Relaxation rate of a birth–death process with inflow

A count n = 0, 1, 2, … rises by one at rate b(n) = 12 (inflow) and falls by one at rate d(n) = 0.02n(n − 1)(n − 2) + 3 min(n, 6) (three-body loss + service). Bound the generator's gap Δ, with no cut-off on n.

Bounds are rounded outwards (lower ones down, upper ones up), and the constant B in Hardy's inequality is rounded up. Percentages come from the printed bounds.

For any observable f, the differences f(n+1) − f(n) decay under a tridiagonal matrix whose row n is −d(n), a(n) = b(n) + d(n+1), −b(n+1). Constants drop out, so its lowest level is Δ. A positive trial vector with successive ratios v(n) gives Chen's Barta-type bound Δ ≥ inf κ(n), κ = a(n) − d(n)/v(n−1) − b(n+1)v(n).
With v = 1, κ = 0.06n² − 0.06n for n ≥ 6, and runs 3, 3, 3.12, 3.36, 3.72, 4.2, 1.8, 2.52, 3.36, …. Its least value is at n = 6, so Δ ≥ 9/5.
With v = 21/20, κ = (n³ + 60n² − 61n + 270)/1050 for n ≥ 6, and runs 2.4, 89/35, 2.81, 3.19, 26/7, 153/35, 76/35, 2.98, 3.94, …. Its least value is at n = 6, so Δ ≥ 76/35.

From π(n+1)/π(n) = b(n)/d(n+1), the equilibrium π runs 0.0201, 0.0802, 0.1605, 0.2111, 0.2030, 0.1504, 0.0885, 0.0478, 0.0232, 0.0099, 0.0037, …, with median 4. Hardy's inequality gives Δ ≥ 1/(4B), where B is the largest product of a tail's probability and the resistance Σ1/(πb) between it and the median. From the unrounded π, the largest on each side are 0.261 × 0.914 for n ≤ 2 and 0.175 × 0.965 for n ≥ 6. So Δ ≥ 1/(4 × 0.239) ≥ 1.04.

To force κ ≥ x, take p(n) = b(n+1)v(n) from the pivots p(n) = a(n) − x − b(n)d(n)/p(n−1):
n | b | d | a | p at x = 3.3, rounded down | at 3.31, up
0 | 12 | 0 | 15 | 11.7 | 11.69
1 | 12 | 3 | 18 | 11.623 | 11.611
2 | 12 | 6 | 21.12 | 11.625 | 11.609
3 | 12 | 9.12 | 24.48 | 11.765 | 11.743
4 | 12 | 12.48 | 28.2 | 12.17 | 12.137
5 | 12 | 16.2 | 32.4 | 13.126 | 13.073
6 | 12 | 20.4 | 34.2 | 12.249 | 12.165
7 | 12 | 22.2 | 36.72 | 11.671 | 11.512
8 | 12 | 24.72 | 40.08 | 11.363 | 11.003
9 | 12 | 28.08 | 44.4 | 11.445 | 10.466
10 | 12 | 32.4 | 49.8 | 12.528 | 9.3412
11 | 12 | 37.8 | 56.4 | – | 4.531
12 | 12 | 44.4 | 64.32 | – | −56.579
As p(10) ≥ b(11), continue with v = 1. Then κ(11 + j) − 3.3 ≥ 0.06j² + 1.26j + 3.3 ≥ 0, so Δ ≥ 3.3. The pivot −56.579 shows that a finite block has a level at or below 3.31, so Δ ≤ 3.31.

The same two tests, with x optimized:
pivots kept | tail v | Δ ≥ | Δ ≤ | width over the best upper bound | seconds
2 | 21/20 | 2.17 | 10.4 | 249% | 0.04
5 | 7/6 | 2.71 | 5.02 | 70% | 0.04
7 | 11/10 | 3.18 | 3.93 | 23% | 0.04
9 | 1 | 3.283 | 3.47 | 5.7% | 0.04
11 | 1 | 3.3022 | 3.327 | 0.75% | 0.04
14 | 1 | 3.30621 | 3.30647 | 0.0079% | 0.03
16 | 1 | 3.30625 | 3.30626 | <0.001% | 0.04

So 3.30625 ≤ Δ ≤ 3.30626, a width of under 0.001% of the upper bound. Hardy reaches 31% of that bound, and v = 21/20 reaches 66%. The test function n has ⟨b⟩/Var n ≈ 12.0/3.62, about 1.00 times that bound (uncertified).